# Superexchange as a rigorous lower bound: the π electrons of the radical C[CH]C=N

The radical C₃H₆N (SMILES C[CH]C=N, with its heavy atoms numbered from the left). Bond lengths in Å: C2–C3 1.39; C3–N 1.30. We keep 3 electrons in 3 atom-centred combinations of ROHF/6-31G orbitals of the doublet, and freeze the other 28. They are 1 = p(C2), 2 = p(C3), 3 = p(N). Only the Coulomb integrals (pp|qq) are kept, and the mean field of the others is included in h.

H = Σ h_pq E_pq + ½ Σ (pq|rs) (E_pq E_rs − δ_qr E_ps), where E_pq = a†_p↑ a_q↑ + a†_p↓ a_q↓. It is defined by these rounded integrals, in units of 5 millihartree, with h_pq = h_qp and (pq|rs) = (qp|rs) = (rs|pq). Any others are zero.
h11 = −173, h22 = −208, h33 = −212, h12 = −29, h13 = 5, h23 = −32
(11|11) = 114, (11|22) = 63, (11|33) = 41, (22|22) = 126, (22|33) = 69, (33|33) = 139

Proved bounds are rounded outwards, and the gaps between them come from the printed numbers. Means, estimates and other approximate numbers below are rounded one at a time, so a list of them can miss its exact total in the last digit, and one that shows as zero may just be small. The bounds and gains that are used to compare choices come from unrounded coefficients, so a proof with rounded ones can differ from them. Choices that are combined are tuned again together, so their gains do not simply add.

The aim is to bound the lowest energy E of 3 electrons from below, starting from the limit of weak hopping. Write n_p = E_pp, T_pq = E_pq + E_qp and S_p for the spin in orbital p, with numbers in place of subscripts, as in T12.

## Charges, spins and hops

H = D − 29 T12 + 5 T13 − 32 T23,
where D depends only on the occupations. It is Σ h_pp n_p, plus (pp|pp) for each doubly occupied orbital, plus (pp|qq) n_p n_q for each p < q.

Writing the occupations of orbitals 1 to 3 in a row, D is lowest for 111, where it is −420. If the hops t T_pq between two singly occupied orbitals lead to occupations that are higher by Δ and Δ′, second-order perturbation theory lowers their singlet by J ≈ 2t²/Δ + 2t²/Δ′. That is Anderson's superexchange, which is an estimate and not a bound.

| hop | t | rise in D | estimated J |
| --- | --- | --- | --- |
| T12 | −29 | 58 (to 201), 56 (to 021) | 59.04 |
| T13 | 5 | 106 (to 210), 65 (to 012) | 1.24 |
| T23 | −32 | 83 (to 120), 44 (to 102) | 71.22 |

## A trial state

H is small enough to diagonalize numerically, so we use the ground state to choose the total spin and up to six ways to pair the spins. Start from a spin state Φ with the occupations 111, creating the electrons in the order of their orbitals. A bracket [pq] means that the spins of p and q are ↑↓ − ↓↑, and any other lone spin is up. Then mix in the hops, with amplitudes that are tuned between 0 and twice the estimate −t/Δ, and rounded:
Φ = 5[23] − 4[12]
X = 0.41 E12 + 0.47 E21 − 0.15 E31 + 0.41 E23 + 0.6 E32
ψ = (1 + X + X²/2) Φ
Summing exactly over its determinants gives, for the main couplings and hops,
⟨S1·S2⟩ ≈ −0.28, ⟨S2·S3⟩ ≈ −0.36
⟨T12⟩ ≈ 1.14, ⟨T23⟩ ≈ 1.37
The hops contribute −76.75 to its energy and the rest of H −398.74, both rounded up, so E ≤ −475.49.

## Completing the square on each hop

When orbitals p and q hold two electrons, T_pq connects only their singlet |s⟩ to |20⟩ and |02⟩, each with the amplitude √2. For any α, α′ > 0 take the vectors x = α|20⟩ + √2 t|s⟩ and y = α′|02⟩ + √2 t|s⟩. The nonnegative operator xx†/α + yy†/α′ is then that part of t T_pq, plus α|20⟩⟨20| + α′|02⟩⟨02| + J|s⟩⟨s|. When they hold one or three electrons, T_pq has the eigenvalues ±1, so t T_pq + |t| ≥ 0. Altogether,
t T_pq ≥ −F(n_p, n_q) − J |s⟩⟨s|, with J = 2t²/α + 2t²/α′,
where F(2, 0) = α, F(0, 2) = α′, F = |t| when n_p + n_q is odd, and F = 0 otherwise. On singly occupied orbitals |s⟩⟨s| = ¼ − S_p·S_q.

A larger α gives a smaller J, but it is taken from the energy of the ionic occupations, which mustn't sink below the rest. So α can be about Δ, less |t| for each other hop that the transfer leaves with an odd number of electrons, plus the spin energy that the transfer destroys. Occupations with two transfers limit the sum of two α, and at a fixed sum, Σ t²/α is least with each α in proportion to |t|. These values were tuned numerically, and each J is rounded up. To allow for rounding, the tuning for a proof keeps 1.5 millihartree to spare on all the occupations but those of Φ.

| hop | Σ of the sizes of the other hops at its ends | α | α′ | J |
| --- | --- | --- | --- | --- |
| T12 | 37 | 85 | 83 | 40.06 |
| T13 | 61 | 71 | 68 | 1.44 |
| T23 | 34 | 113 | 74 | 45.8 |

Now H is at least D − Σ F plus spin terms. These are −J/4 for each hop whose orbitals are both singly occupied, and the Heisenberg model
40.06 S1·S2 + 1.44 S1·S3 + 45.8 S2·S3

## Bounding the spins

Each S_p·S_q lies between −¾ and ¼, which gives about −65.48. But a spin can't satisfy all its couplings at once, so split the model into clusters and bound each whole. Three spins with the couplings a, b and c have their lowest doublet at −(a + b + c)/4 − ½ √(a² + b² + c² − ab − bc − ca), because adding (a + b + c)/4 leaves an operator whose square is constant on doublets.

- 40.06 S1·S2 + 1.44 S1·S3 + 45.8 S2·S3 has a, b, c = 40.06, 1.44, 45.8, so the lowest doublet is near −42.72 and the state with all spins up near 21.83. It is at least −42.72.

With −J/4 for each hop between lone spins, summed and rounded down, the spin terms in 111 are at least −42.72 − 21.83 = −64.55.

## Checking the occupations

An empty or doubly occupied orbital has no spin, so it drops out of its clusters, and what is left of each is bounded in the same way, rounding down. What remains is a classical problem: to find the lowest total among the 7 ways to occupy the orbitals. The closest contenders are these.

| occupations | D − D(111) | Σ F | spin terms, at least | total |
| --- | --- | --- | --- | --- |
| 111 | 0 | 0 | −64.55 | −64.55 |
| 102 | 44 | 108 | 0 | −64 |
| 021 | 56 | 120 | 0 | −64 |
| 201 | 58 | 122 | 0 | −64 |
| 012 | 65 | 129 | 0 | −64 |
| 120 | 83 | 147 | 0 | −64 |

The other one has a total of −26. Hence E ≥ −420 − 64.55 = −484.55.

The lower bound is at most 9.06 below the upper bound. Evaluating each nonnegative part in ψ shows where that slack lies.

| part | slack |
| --- | --- |
| the squares for T12 | 2.35 |
| the squares for T13 | 4.36 |
| the squares for T23 | 1.76 |
| the bounds on the spin terms | 0.01 |
| occupations whose total isn't the lowest | 0.57 |
| rounding of the total and of the rows above | 0.01 |

## Result

So −484.55 ≤ E ≤ −475.49 is proved for this Hamiltonian. The window is 9.06 wide (about 45 millihartree). Diagonalizing in floating point gives E ≈ −475.64, which isn't part of the proof.

# The same method for the π electrons of the radical C[CH]C=N with its C2–C3 bond stretched to 1.65 Å

The radical C₃H₆N (SMILES C[CH]C=N, with its heavy atoms numbered from the left), with its C2–C3 bond stretched from 1.39 to 1.65 Å. Bond lengths in Å: C3–N 1.29. We keep 3 electrons in 3 atom-centred combinations of ROHF/6-31G orbitals of the doublet, and freeze the other 28. They are 1 = p(C2), 2 = p(C3), 3 = p(N). Only the Coulomb integrals (pp|qq) are kept, and the mean field of the others is included in h.

H = Σ h_pq E_pq + ½ Σ (pq|rs) (E_pq E_rs − δ_qr E_ps), where E_pq = a†_p↑ a_q↑ + a†_p↓ a_q↓. It is defined by these rounded integrals, in units of 5 millihartree, with h_pq = h_qp and (pq|rs) = (qp|rs) = (rs|pq). Any others are zero.
h11 = −164, h22 = −201, h33 = −210, h12 = −19, h13 = 4, h23 = −31
(11|11) = 111, (11|22) = 56, (11|33) = 38, (22|22) = 124, (22|33) = 69, (33|33) = 142

The aim is to bound the lowest energy E of 3 electrons from below, starting from the limit of weak hopping.

## Charges, spins and hops

H = D − 19 T12 + 4 T13 − 31 T23,
where D depends only on the occupations. It is Σ h_pp n_p, plus (pp|pp) for each doubly occupied orbital, plus (pp|qq) n_p n_q for each p < q.

Writing the occupations of orbitals 1 to 3 in a row, D is lowest for 111, where it is −412.

| hop | t | rise in D | estimated J |
| --- | --- | --- | --- |
| T12 | −19 | 61 (to 201), 62 (to 021) | 23.48 |
| T13 | 4 | 106 (to 210), 71 (to 012) | 0.75 |
| T23 | −31 | 82 (to 120), 46 (to 102) | 65.22 |

## A trial state

H is small enough to diagonalize numerically, so we use the ground state to choose the total spin and up to six ways to pair the spins. Start from a spin state Φ with the occupations 111, creating the electrons in the order of their orbitals. A bracket [pq] means that the spins of p and q are ↑↓ − ↓↑, and any other lone spin is up. Then mix in the hops, with amplitudes that are tuned between 0 and twice the estimate −t/Δ, and rounded:
Φ = 5[23] − [12]
X = 0.32 E12 + 0.37 E21 − 0.08 E13 − 0.02 E31 + 0.38 E23 + 0.54 E32
ψ = (1 + X + X²/2) Φ
Summing exactly over its determinants gives, for the main couplings and hops,
⟨S1·S2⟩ ≈ −0.12, ⟨S2·S3⟩ ≈ −0.48
⟨T12⟩ ≈ 0.62, ⟨T23⟩ ≈ 1.67
The hops contribute −63.836 to its energy and the rest of H −392.366, both rounded up, so E ≤ −456.20.

## Completing the square on each hop

These values were tuned numerically, and each J is rounded up.

| hop | Σ of the sizes of the other hops at its ends | α | α′ | J |
| --- | --- | --- | --- | --- |
| T12 | 35 | 76 | 77 | 18.88 |
| T13 | 50 | 106 | 71 | 0.76 |
| T23 | 23 | 109 | 73 | 43.97 |

Now H is at least D − Σ F plus spin terms. These are −J/4 for each hop whose orbitals are both singly occupied, and the Heisenberg model
18.88 S1·S2 + 0.76 S1·S3 + 43.97 S2·S3

## Bounding the spins

Each S_p·S_q lies between −¾ and ¼, which gives about −47.71. But a spin can't satisfy all its couplings at once, so split the model into clusters and bound each whole.

- 18.88 S1·S2 + 0.76 S1·S3 + 43.97 S2·S3 has a, b, c = 18.88, 0.76, 43.97, so the lowest doublet is near −34.69 and the state with all spins up near 15.90. It is at least −34.7.

With −J/4 for each hop between lone spins, summed and rounded down, the spin terms in 111 are at least −34.7 − 15.91 = −50.61.

## Checking the occupations

What remains is a classical problem: to find the lowest total among the 7 ways to occupy the orbitals. The closest contenders are these.

| occupations | D − D(111) | Σ F | spin terms, at least | total |
| --- | --- | --- | --- | --- |
| 111 | 0 | 0 | −50.61 | −50.61 |
| 102 | 46 | 96 | 0 | −50 |
| 201 | 61 | 111 | 0 | −50 |
| 021 | 62 | 112 | 0 | −50 |
| 012 | 71 | 121 | 0 | −50 |
| 120 | 82 | 132 | 0 | −50 |
| 210 | 106 | 156 | 0 | −50 |

Hence E ≥ −412 − 50.61 = −462.61.

The lower bound is at most 6.41 below the upper bound.

| part | slack |
| --- | --- |
| the squares for T12 | 2.85 |
| the squares for T13 | 2.58 |
| the squares for T23 | 0.75 |
| the bounds on the spin terms | 0.02 |
| occupations whose total isn't the lowest | 0.20 |
| rounding of the total and of the rows above | 0.01 |

## Result

So −462.61 ≤ E ≤ −456.20 is proved for this Hamiltonian. The window is 6.41 wide (about 32 millihartree). Diagonalizing in floating point gives E ≈ −456.21, which isn't part of the proof.

# The same method for the π electrons of the radical C[CH]C=N with its C2–C3 bond stretched to 2.35 Å

The radical C₃H₆N (SMILES C[CH]C=N, with its heavy atoms numbered from the left), with its C2–C3 bond stretched from 1.39 to 2.35 Å. Bond lengths in Å: C3–N 1.29. We keep 3 electrons in 3 atom-centred combinations of ROHF/6-31G orbitals of the doublet, and freeze the other 28. They are 1 = p(C2), 2 = p(C3), 3 = p(N). Only the Coulomb integrals (pp|qq) are kept, and the mean field of the others is included in h.

H = Σ h_pq E_pq + ½ Σ (pq|rs) (E_pq E_rs − δ_qr E_ps), where E_pq = a†_p↑ a_q↑ + a†_p↓ a_q↓. It is defined by these rounded integrals, in units of 5 millihartree, with h_pq = h_qp and (pq|rs) = (qp|rs) = (rs|pq). Any others are zero.
h11 = −144, h22 = −186, h33 = −207, h12 = −6, h13 = 2, h23 = −31
(11|11) = 110, (11|22) = 42, (11|33) = 31, (22|22) = 123, (22|33) = 69, (33|33) = 144

The aim is to bound the lowest energy E of 3 electrons from below, starting from the limit of weak hopping.

## Charges, spins and hops

H = D − 6 T12 + 2 T13 − 31 T23,
where D depends only on the occupations. It is Σ h_pp n_p, plus (pp|pp) for each doubly occupied orbital, plus (pp|qq) n_p n_q for each p < q.

Writing the occupations of orbitals 1 to 3 in a row, D is lowest for 111, where it is −395.

| hop | t | rise in D | estimated J |
| --- | --- | --- | --- |
| T12 | −6 | 72 (to 201), 77 (to 021) | 1.94 |
| T13 | 2 | 115 (to 210), 77 (to 012) | 0.17 |
| T23 | −31 | 86 (to 120), 43 (to 102) | 67.05 |

## A trial state

H is small enough to diagonalize numerically, so we use the ground state to choose the total spin and up to six ways to pair the spins. Start from a spin state Φ with the occupations 111, creating the electrons in the order of their orbitals. A bracket [pq] means that the spins of p and q are ↑↓ − ↓↑, and any other lone spin is up. Then mix in the hops, with amplitudes that are tuned between 0 and twice the estimate −t/Δ, and rounded:
Φ = [23]
X = 0.07 E12 + 0.09 E21 − 0.02 E13 − 0.03 E31 + 0.33 E23 + 0.51 E32
ψ = (1 + X + X²/2) Φ
Summing exactly over its determinants gives, for the main couplings and hops,
⟨S2·S3⟩ ≈ −0.53
⟨T23⟩ ≈ 1.77
The hops contribute −55.83 to its energy and the rest of H −378.49, both rounded up, so E ≤ −434.32.

## Completing the square on each hop

These values were tuned numerically, and each J is rounded up.

| hop | Σ of the sizes of the other hops at its ends | α | α′ | J |
| --- | --- | --- | --- | --- |
| T12 | 33 | 80 | 85 | 1.75 |
| T13 | 37 | 119 | 81 | 0.17 |
| T23 | 8 | 119 | 76 | 41.45 |

Now H is at least D − Σ F plus spin terms. These are −J/4 for each hop whose orbitals are both singly occupied, and the Heisenberg model
1.75 S1·S2 + 0.17 S1·S3 + 41.45 S2·S3

## Bounding the spins

Each S_p·S_q lies between −¾ and ¼, which gives about −32.53. But a spin can't satisfy all its couplings at once, so split the model into clusters and bound each whole.

- 1.75 S1·S2 + 0.17 S1·S3 + 41.45 S2·S3 has a, b, c = 1.75, 0.17, 41.45, so the lowest doublet is near −31.10 and the state with all spins up near 10.84. It is at least −31.1.

With −J/4 for each hop between lone spins, summed and rounded down, the spin terms in 111 are at least −31.1 − 10.85 = −41.95.

## Checking the occupations

What remains is a classical problem: to find the lowest total among the 7 ways to occupy the orbitals. The closest contenders are these.

| occupations | D − D(111) | Σ F | spin terms, at least | total |
| --- | --- | --- | --- | --- |
| 111 | 0 | 0 | −41.95 | −41.95 |
| 102 | 43 | 84 | 0 | −41 |
| 201 | 72 | 113 | 0 | −41 |
| 021 and one more with the same numbers | 77 | 118 | 0 | −41 |
| 120 | 86 | 127 | 0 | −41 |
| 210 | 115 | 156 | 0 | −41 |

Hence E ≥ −395 − 41.95 = −436.95.

The lower bound is at most 2.63 below the upper bound.

| part | slack |
| --- | --- |
| the squares for T23 | 0.13 |
| the squares for the weaker hops | 2.20 |
| the bounds on the spin terms | 0.01 |
| occupations whose total isn't the lowest | 0.28 |
| rounding of the total and of the rows above | 0.01 |

## Result

So −436.95 ≤ E ≤ −434.32 is proved for this Hamiltonian. The window is 2.63 wide (about 13 millihartree). Diagonalizing in floating point gives E ≈ −434.33, which isn't part of the proof.

# The same method for 5 electrons in 5 orbitals of the cyanomethyl radical with its C2–N bond stretched to 1.60 Å

The cyanomethyl radical (C₂H₂N, SMILES [CH2]C#N, with its heavy atoms numbered from the left), with its C2–N bond stretched from 1.16 to 1.60 Å. It lies in the yz plane. Bond lengths in Å: C1–C2 1.35. We keep 5 electrons in 5 atom-centred combinations of ROHF/def2-SVP orbitals of the doublet, and freeze the other 16. They are 1 = px(C1), 2 = px(C2), 3 = py(C2), 4 = py(N), 5 = px(N). Only the Coulomb integrals (pp|qq) and the larger exchange integrals (pq|pq) are kept, and the mean field of the others is included in h.

H = Σ h_pq E_pq + ½ Σ (pq|rs) (E_pq E_rs − δ_qr E_ps), where E_pq = a†_p↑ a_q↑ + a†_p↓ a_q↓. It is defined by these rounded integrals, in units of 10 millihartree, with h_pq = h_qp and (pq|rs) = (qp|rs) = (rs|pq). Any others are zero.
h11 = −138, h22 = −179, h33 = −176, h44 = −196, h55 = −200, h12 = −15, h15 = 3, h25 = −9, h34 = −11
(11|11) = 60, (11|22) = 33, (11|33) = 32, (11|44) = 18, (11|55) = 17, (22|22) = 62, (22|33) = 55, (22|44) = 29, (22|55) = 30, (33|33) = 60, (33|44) = 30, (33|55) = 30, (44|44) = 68, (44|55) = 62, (55|55) = 71
(23|23) = 3, (45|45) = 3

The aim is to bound the lowest energy E of 5 electrons from below, starting from the limit of weak hopping.

## Charges, spins and hops

An exchange integral K = (pq|pq) contributes −2K S_p·S_q − ½ K n_p n_q, and also moves a pair between the occupations (n_p, n_q) = (2, 0) and (0, 2) with the amplitude K. Adding K to the energy of each of those two makes that pair hopping a square. Dropping these squares leaves
H ≥ D − 15 T12 + 3 T15 − 9 T25 − 11 T34 − 6 S2·S3 − 6 S4·S5,
where D depends only on the occupations. It is Σ h_pp n_p, plus (pp|pp) for each doubly occupied orbital, plus ((pp|qq) − ½ K) n_p n_q for each p < q, less K where they hold (2, 0) or (0, 2).

Writing the occupations of orbitals 1 to 5 in a row, D is lowest for 11111, where it is −556.

| hop | t | rise in D | estimated J |
| --- | --- | --- | --- |
| T12 | −15 | 22.5 (to 20111), 33.5 (to 02111) | 33.43 |
| T15 | 3 | 67.5 (to 21110), 29.5 (to 01112) | 0.88 |
| T25 | −9 | 61 (to 12110), 12 (to 10112) | 16.16 |
| T34 | −11 | 58 (to 11201), 10 (to 11021) | 28.37 |

## A trial state

H is small enough to diagonalize numerically, so we use the ground state to choose the total spin and up to six ways to pair the spins. Start from a spin state Φ with the occupations 11111, creating the electrons in the order of their orbitals. A bracket [pq] means that the spins of p and q are ↑↓ − ↓↑, and any other lone spin is up. Then mix in the hops, with amplitudes that are tuned between 0 and twice the estimate −t/Δ, and rounded:
Φ = 5[12][34] − [15][34] + [12][35] + [13][24]
X = 0.38 E12 + 0.36 E21 − 0.09 E15 + 0.18 E25 + 0.18 E52 + 0.16 E34 + 0.57 E43
ψ = (1 + X + X²/2) Φ
Summing exactly over its determinants gives, for the main couplings and hops,
⟨S1·S2⟩ ≈ −0.53, ⟨S2·S3⟩ ≈ 0.05, ⟨S2·S5⟩ ≈ −0.11, ⟨S3·S4⟩ ≈ −0.52, ⟨S4·S5⟩ ≈ 0.08
⟨T12⟩ ≈ 1.62, ⟨T25⟩ ≈ 0.40, ⟨T34⟩ ≈ 1.52
The hops contribute −44.65 to its energy and the rest of H −545.27, both rounded up, so E ≤ −589.92.

## Completing the square on each hop

These values were tuned numerically, and each J is rounded up.

| hop | Σ of the sizes of the other hops at its ends | α | α′ | J |
| --- | --- | --- | --- | --- |
| T12 | 12 | 40 | 44 | 21.48 |
| T15 | 24 | 26 | 25 | 1.42 |
| T25 | 18 | 18 | 16 | 19.13 |
| T34 | 0 | 25 | 23 | 20.21 |

Now H is at least D − Σ F plus spin terms. These are −J/4 for each hop whose orbitals are both singly occupied, and the Heisenberg model
21.48 S1·S2 + 1.42 S1·S5 − 6 S2·S3 + 19.13 S2·S5 + 20.21 S3·S4 − 6 S4·S5

## Bounding the spins

Each S_p·S_q lies between −¾ and ¼, which gives about −49.68. But a spin can't satisfy all its couplings at once, so split the model into clusters and bound each whole. The formula for three spins also gives the lowest singlet of four spins, with a, b, c = J12 + J34, J13 + J24, J14 + J23 in terms of their couplings. Every level of four spins that isn't a singlet appears among the four states with one spin down.

The α were tuned for the clusters 1235 and 2345, which came from an earlier search like the one below, but with the estimated J. Now search again with the tuned J, among the five connected sets of four spins.

| cluster of spins | its couplings, bounded separately | their mean in ψ | their lowest eigenvalue |
| --- | --- | --- | --- |
| 1234 | −32.77 | −22.22 | −31.42 |
| 1235 | −33.02 | −13.61 | −21.49 |
| 1245 | −33.02 | −13.78 | −21.17 |
| 1345 | −17.72 | −10.85 | −16.49 |
| 2345 | −32.51 | −13.31 | −30.09 |

The cluster 1245 gains the most. The table has at most the nine best, and only those are tried below. Clusters that overlap must share the couplings that they have in common, and the best shares are found numerically.
A further cluster would now gain: 1234, 1.21; 1235, 0.04; 1345, 0.88; 2345, 1.82. Add 2345.
A further cluster would now gain: 1234, 0.00; 1235, 0.00; 1345, 0.00. That is too little, so stop there.

- 21.48 S1·S2 + 1.42 S1·S5 + 19.73 S2·S5 has a, b, c = 21.48, 1.42, 19.73, so the lowest doublet is near −20.28 and the state with all spins up near 10.66. It is at least −20.28.
- −6 S2·S3 − 0.6 S2·S5 + 20.21 S3·S4 − 6 S4·S5 has a, b, c = −12, 0, 19.61, so the lowest singlet is near −15.72, the lowest state with one spin down near −15.73 and the state with all spins up near 1.90. It is at least −15.74.

These add up to −36.02, and the lowest eigenvalue of their sum is about −35.74 (computed). With −J/4 for each hop between lone spins, summed and rounded down, the spin terms in 11111 are at least −36.02 − 15.56 = −51.58.

## Checking the occupations

What remains is a classical problem: to find the lowest total among the 51 ways to occupy the orbitals. The closest contenders are these.

| occupations | D − D(11111) | Σ F | spin terms, at least | total |
| --- | --- | --- | --- | --- |
| 11111 | 0 | 0 | −51.58 | −51.58 |
| 10202 | 9 | 59 | 0 | −50 |
| 12020 | 10 | 59 | 0 | −49 |
| 20111 | 22.5 | 52 | −20.51 | −50.01 |
| 02021 | 30 | 79 | 0 | −49 |
| 02012 | 31 | 80 | 0 | −49 |

The other 45 have totals of at least −44. Hence E ≥ −556 − 51.58 = −607.58.

The lower bound is at most 17.66 below the upper bound.

| part | slack |
| --- | --- |
| the squares for T12 | 1.22 |
| the squares for T15 | 0.96 |
| the squares for T25 | 4.50 |
| the squares for T34 | 3.93 |
| the squares for pair hopping | 0.16 |
| the bounds on the spin terms | 1.70 |
| occupations whose total isn't the lowest | 5.18 |
| rounding of the total and of the rows above | 0.01 |

## Letting α depend on the other orbitals

A transfer can cost much less once other electrons have moved, and a single α has to respect the cheapest case. The least rise in D for each of the main hops between lone spins, first from 11111 and then from any occupations with one electron at each of its ends, is: T12, 22.5 and 9; T15, 29.5 and −19; T25, 12 and −49; T34, 10 and −51.

The other orbitals' occupations commute with T_pq, so its squares may depend on them. When they differ from those in 11111, use other values β and β′ in place of α and α′. The singlet then costs 2t²/β + 2t²/β′, and any excess over J, rounded up, becomes F(1, 1).

With everything optimized again and nothing rounded, and the shares fitted to all the occupations and not just to 11111, the bound would be about −606.47 without any β. From there, using β for one hop would gain (computed, not proved): T12, 0.58; T15, 0.00; T25, 2.79; T34, 3.93. Doing it for all of these would gain 4.80. A hop can help with others though not alone, so start from all of them, and leave out each in turn, smallest gain first, if nine tenths of that total remains. Do it for T25 and T34.

| hop | α | α′ | J | β, β′ and F(1, 1) |
| --- | --- | --- | --- | --- |
| T12 | 32 | 43 | 24.53 | none |
| T15 | 31 | 22 | 1.4 | none |
| T25 | 65 | 16 | 12.62 | 17, 15, 7.71 |
| T34 | 67 | 19 | 16.35 | 21, 20, 7.28 |

The clusters become
- 24.53 S1·S2 + 1.4 S1·S5 + 13.32 S2·S5 has a, b, c = 24.53, 1.4, 13.32, so the lowest doublet is near −19.83 and the state with all spins up near 9.81. It is at least −19.83.
- −6 S2·S3 − 0.7 S2·S5 + 16.35 S3·S4 − 6 S4·S5 has a, b, c = −12, 0, 15.65, so the lowest singlet is near −12.92, the lowest state with one spin down near −12.95 and the state with all spins up near 0.91. It is at least −12.95.

With −J/4 for each hop between lone spins, summed and rounded down, the spin terms in 11111 are at least −32.78 − 13.73 = −46.51.

| occupations | D − D(11111) | Σ F | spin terms, at least | total |
| --- | --- | --- | --- | --- |
| 11111 | 0 | 0 | −46.51 | −46.51 |
| 11102 | 3.5 | 23 | −26.04 | −45.54 |
| 10202 | 9 | 54 | 0 | −45 |
| 11021 | 10 | 26.71 | −29.65 | −46.36 |
| 12020 | 10 | 55 | 0 | −45 |
| 10112 | 12 | 41.28 | −16.36 | −45.64 |
| 20111 | 22.5 | 51.28 | −16.7 | −45.48 |
| 02111 | 33.5 | 62.28 | −16.7 | −45.48 |
| 11201 | 58 | 74.71 | −29.65 | −46.36 |
| 12110 | 61 | 90.28 | −16.36 | −45.64 |

The other 41 have totals of at least −45. Hence E ≥ −556 − 46.51 = −602.51.

The lower bound is at most 12.59 below the upper bound.

| part | slack |
| --- | --- |
| the squares for T12 | 2.32 |
| the squares for T15 | 0.97 |
| the squares for T25 | 4.41 |
| the squares for T34 | 1.95 |
| the squares for pair hopping | 0.16 |
| the bounds on the spin terms | 0.43 |
| occupations whose total isn't the lowest | 2.33 |
| rounding of the total and of the rows above | 0.02 |

## Result

So −602.51 ≤ E ≤ −589.92 is proved for this Hamiltonian. The window is 12.59 wide (about 126 millihartree). Diagonalizing in floating point gives E ≈ −591.88, which isn't part of the proof.